Beyond T2 with three-electron density matrices: H₂GeS with Ge–H1 at 2.2 Å, (6e, 6o)

The model geometry is planar C2v, with these bond lengths in Å: Ge–S 2.03; each Ge–H 1.54. Angle: H1–Ge–H2 111°. From there Ge–H1 is set to 2.2 Å, the pieces moving rigidly. H is the Coulomb Hamiltonian of 6 electrons in the 6 natural orbitals of a ¹A′ CASSCF/cc-pVDZ solution, with 22 inner orbitals (17 a′, 5 a″) kept full. This finite model is defined by its integrals in double precision, and its lower bounds say nothing about the continuum.

Orbitals (Cs labels; main atomic weights):
1 (a′): σ(Ge–S); S 3p 58%, Ge 4s 21%
2 (a″): π(Ge–S); S 3p 71%, Ge 4p 28%
3 (a′): σ(Ge–H1); H1 1s 53%, Ge 4p 30%
4 (a′): σ*(Ge–H1); H1 1s 44%, Ge 4p 21%, Ge 4s 20%
5 (a″): π*(Ge–S); Ge 4p 65%, S 3p 28%
6 (a′): σ*(Ge–S); Ge 4p 36%, S 3p 27%, non-valence 20%

The determinant Φ with occupations |222000⟩ lies at −2473.9529 hartree. E is H's lowest singlet eigenvalue, in millihartree (mEh) from there, and −E will be called the correlation energy. How much of the gap that the two-electron conditions leave do the four three-electron conditions close, and which of them matter?

Energy bounds are rounded outwards (lower ones down, upper ones up). The gaps and percentages that follow come from the printed numbers.

⟨H⟩ is linear in the one- and two-electron density matrices (the moments), so its minimum under conditions that every state obeys is a lower bound, here certified in interval arithmetic. The minimizing moments are called the optimum. With annihilators a, occupations n = a†a and their total N, ⟨B†B⟩ ≥ 0 for any linear combination B of monomials aa (D), a†a† (Q) or a†a (G). For aaa (T1) or a†aa (T2), the three-electron terms cancel in ⟨B†B + BB†⟩ ≥ 0. The moments are spin-invariant, and obey the sum rules ⟨X(N − 6)⟩ = ⟨XS_z⟩ = 0 for X = 1 or a†a.

Full CI (95 ¹A′ functions) gives a state Ψ with the leading weights |222000⟩ 0.900, |220200⟩ 0.051, |202020⟩ 0.019, |112011⟩ 0.0076, |112110⟩ 0.0065, |022002⟩ 0.0024. Ψ proves E ≤ −74.2045 and is numerically exact, so a lower bound's gap to that is its own slack. With two-electron moments alone:
conditions | E ≥ | gap | gap over −E | seconds
DQG | −78.63 | 4.4255 | 6.0% | 0.1
DQG+T1 | −75.623 | 1.4185 | 1.9% | 0.2
DQG+T1+T2 | −74.446 | 0.2415 | 0.33% | 0.8

T1 and T2 each ask only that a sum of two squares be positive. With three-electron moments as further unknowns, each square can be held positive alone: ⟨B†B⟩ ≥ 0 for B of type aaa (D3) and a†a†a† (Q3), which add up to T1, and a†aa (E3) and a†a†a (F3), which add up to T2. The sum rules, now also with X = a†a†aa, tie the 20 electron triples to the 15 pairs. The unknowns grow from 204 to 1,579, and the new conditions are matrices of these sizes, by spatial symmetry.
operators | a′ | a″
D3, Q3, spin 1/2 | 36 | 34
D3, Q3, spin 3/2 | 8 | 12
E3, F3, spin 1/2 | 112 | 104
E3, F3, spin 3/2 | 44 | 46

Each line below adds some of them to DQG+T1+T2. An eigenvalue is the least value of a condition's mean square over B with coefficients of norm 1, and the last column has those below −10⁻⁵ of the conditions left out, at the optimum found. That optimum is uncertified. Its three-electron moments do not enter ⟨H⟩ and need not be unique, so one violated inequality can sometimes be mended at no cost, even where the whole condition cannot.
added | E ≥ | gap over −E | share of the DQG+T1+T2 gap closed | seconds | eigenvalues
D3 and Q3 | −74.443 | 0.32% | 1.2% | 9.0 | E3 −0.0029, F3 −0.0030
E3 | −74.2356 | 0.042% | 87% | 9.2 | Q3 −0.00019, F3 −0.00033
F3 | −74.2365 | 0.043% | 87% | 19 | D3 −0.00012, Q3 −0.00001, E3 −0.00020
E3 and F3 | −74.2087 | 0.0057% | 98% | 17 | –
all four | −74.2084 | 0.0053% | 98% | 39 | –

With D3 and Q3, the optimum violates F3, for example on orbitals 1 [σ(Ge–S)], 2 [π(Ge–S)], 3 [σ(Ge–H1)], 5 [π*(Ge–S)] and 6 [σ*(Ge–S)]. Take B₁ = a†₃↑a†₅↑a₃↓ and B₂ = a†₁↑a†₂↑a₆↓.
rounded mean of | Ψ | optimum
B₁†B₁ = (1−n₃↑)n₃↓(1−n₅↑) = n₃↓ − n₃↑n₃↓ − n₃↓n₅↑ + n₃↑n₃↓n₅↑ | 0.00122 | 0.00121
B₂†B₂ = (1−n₁↑)(1−n₂↑)n₆↓ | 0.00037 | 0.00035
B₁†B₂ = a†₃↓a₅↑a₃↑a†₁↑a†₂↑a₆↓ = a†₁↑a†₂↑a†₃↓a₆↓a₅↑a₃↑ | 0.00008 | 0.00094
In the last column the cross term's size exceeds the Cauchy–Schwarz limit √(0.00121×0.00035) = 0.00065. For B = B₁ − B₂, ⟨B†B⟩ = 0.00121 + 0.00035 − 2×0.00094 = −0.00032, against 0.00143 in Ψ. T2 lets this pass, because the optimum's ⟨BB†⟩ is about 0.96, which makes up for it. Imposing this 2×2 block alone gains next to nothing.

The optima can be compared with Ψ. In this selection, n with no arrow counts both spins, and S is an orbital's spin.
rounded mean of | Ψ | all four | DQG+T1+T2 | DQG
n₁ | 1.968 | 1.968 | 1.967 | 1.963
n₂ | 1.938 | 1.938 | 1.938 | 1.929
n₃ | 1.887 | 1.887 | 1.886 | 1.883
n₄ | 0.121 | 0.121 | 0.122 | 0.125
n₅ | 0.064 | 0.064 | 0.065 | 0.074
n₆ | 0.022 | 0.022 | 0.022 | 0.026
a†₄↑a†₄↓a₃↓a₃↑ | −0.222 | −0.222 | −0.222 | −0.225
a†₅↑a†₅↓a₂↓a₂↑ | −0.142 | −0.142 | −0.142 | −0.150
a†₆↑a†₆↓a₁↓a₁↑ | −0.051 | −0.051 | −0.052 | −0.073
S₂·S₅ | −0.010 | −0.010 | −0.010 | −0.009
S₁·S₆ | −0.005 | −0.005 | −0.005 | −0.005

So −74.2084 ≤ E ≤ −74.2045. The three-electron conditions divide the gap by about 0.2415/0.0039 = 62, for 49 times the run time.